An electron and a repulsive charge in a spherical cavity: Temple and Lehmann bounds

In effective atomic units, H = −½∇² + 1/r acts in the 3D continuum region r < 6, with ψ = 0 at r = 6. Enclose E, the lowest level with ℓ = 3. Levels are counted within that sector.

Bounds, including intermediate ones, are rounded outwards (lower ones down, upper ones up). Gaps and percentages come from the printed numbers.

If E < ρ ≤ E₂, the second level, then (H − E)(H − ρ) ≥ 0. That gives Temple's E ≥ ⟨H⟩ − variance/(ρ − ⟨H⟩) whenever ⟨H⟩ < ρ. Since 1/r ≥ 1/6, and the second level without it is at least 1.507, E₂ ≥ 1.673. Rounding down, take ρ = 1.67.

Put r = 6x and write the radial function as r³ f(x). On 0 < x < 1,
  Hf = [−x f″ − 8f′ + 12f]/(72x).
The measure is x⁸ dx, and f needs f(1) = 0. The first three basis functions are
  f₁ = 1 − x,  Hf₁ = (5/18)/x − 1/6
  f₂ = x − x²,  Hf₂ = −(1/9)/x + 5/12 − (1/6)x
  f₃ = x² − x³,  Hf₃ = −1/4 + (7/12)x − (1/6)x²
i, j | ⟨fᵢ, fⱼ⟩ | ⟨fᵢ, Hfⱼ⟩ | ⟨Hfᵢ, Hfⱼ⟩
1, 1 | 1/495 | 13/6480 | 23/9072
1, 2 | 1/660 | 7/4455 | 1247/544320
2, 2 | 1/858 | 23/17820 | 167/74844
1, 3 | 1/858 | 1/792 | 1819/855360
2, 3 | 1/1092 | 37/34320 | 467/213840
3, 3 | 1/1365 | 67/72072 | 343/154440

Alone, f₁ has ⟨H⟩ = 143/144 ≈ 0.99306 and variance 0.26880. Subtracting 0.26880/0.67694 ≈ 0.39708 gives E ≥ 0.595.
The 2×2 secular equation 108ε² − 338ε + 221 = 0 has roots 0.93051 and 2.1992 (rounded up), so E ≤ 0.93051. Lehmann's vector, which maximizes the Temple bound, is near
  f = 5f₁ − 4f₂ = 5 − 9x + 4x²,
  Hf = (11/6)/x − 5/2 + (2/3)x,
with ⟨H⟩ = 819/880 ≈ 0.93068 and variance 0.004953. Subtracting 0.004953/0.7393 ≈ 0.00670 gives E ≥ 0.92398.
The 3×3 secular equation 20736ε³ − 142896ε² + 271544ε − 145509 = 0 has roots 0.92807, 1.8289 and 4.1343 (rounded up), so E ≤ 0.92807. Lehmann's vector is near
  f = 10f₁ − 7f₃ = 10 − 10x − 7x² + 7x³,
  Hf = (25/9)/x + 1/12 − (49/12)x + (7/6)x²,
with ⟨H⟩ = 32155/34632 ≈ 0.9284766 and variance 0.0025782. Subtracting 0.0025782/0.74152 ≈ 0.0034769 gives E ≥ 0.92499.

More polynomials close the gap, which is given relative to Δ = E₂ − E ≈ 0.886:
functions | Ritz upper | Temple with Ritz's vector | Lehmann lower | gap/Δ | seconds
1 | 1.00 | 0.59 | 0.59 | 0.46 | 0.001
2 | 0.9306 | 0.9222 | 0.9243 | 0.0071 | 0.002
3 | 0.9281 | 0.9194 | 0.9251 | 0.0034 | 0.003
4 | 0.927521 | 0.927387 | 0.927452 | 7.8e-5 | 0.004
6 | 0.92750737 | 0.92750665 | 0.92750701 | 4.1e-7 | 0.005
8 | 0.92750734132 | 0.92750733977 | 0.92750734066 | 7.4e-10 | 0.009

The lower bound that each floor gives, with three functions (the last is min Hψ/ψ for a polynomial with one node):
floor | ρ | Lehmann
potential's minimum | 1.673 | 0.92512
local energy | 1.813 | 0.92568
At ρ = 1.67, raising the lower bound from 0.9251 to 0.92750734066 closes 80% of the 3-function gap.

Local-energy bounds on the same level with ∂ψ/∂r = −σψ at r = 6:
σ | lower | upper
0 | 0.48147 | 0.48148
0.2 | 0.55761 | 0.55762
2 | 0.80764 | 0.80765
∞ (ψ = 0) | 0.92750 | 0.92751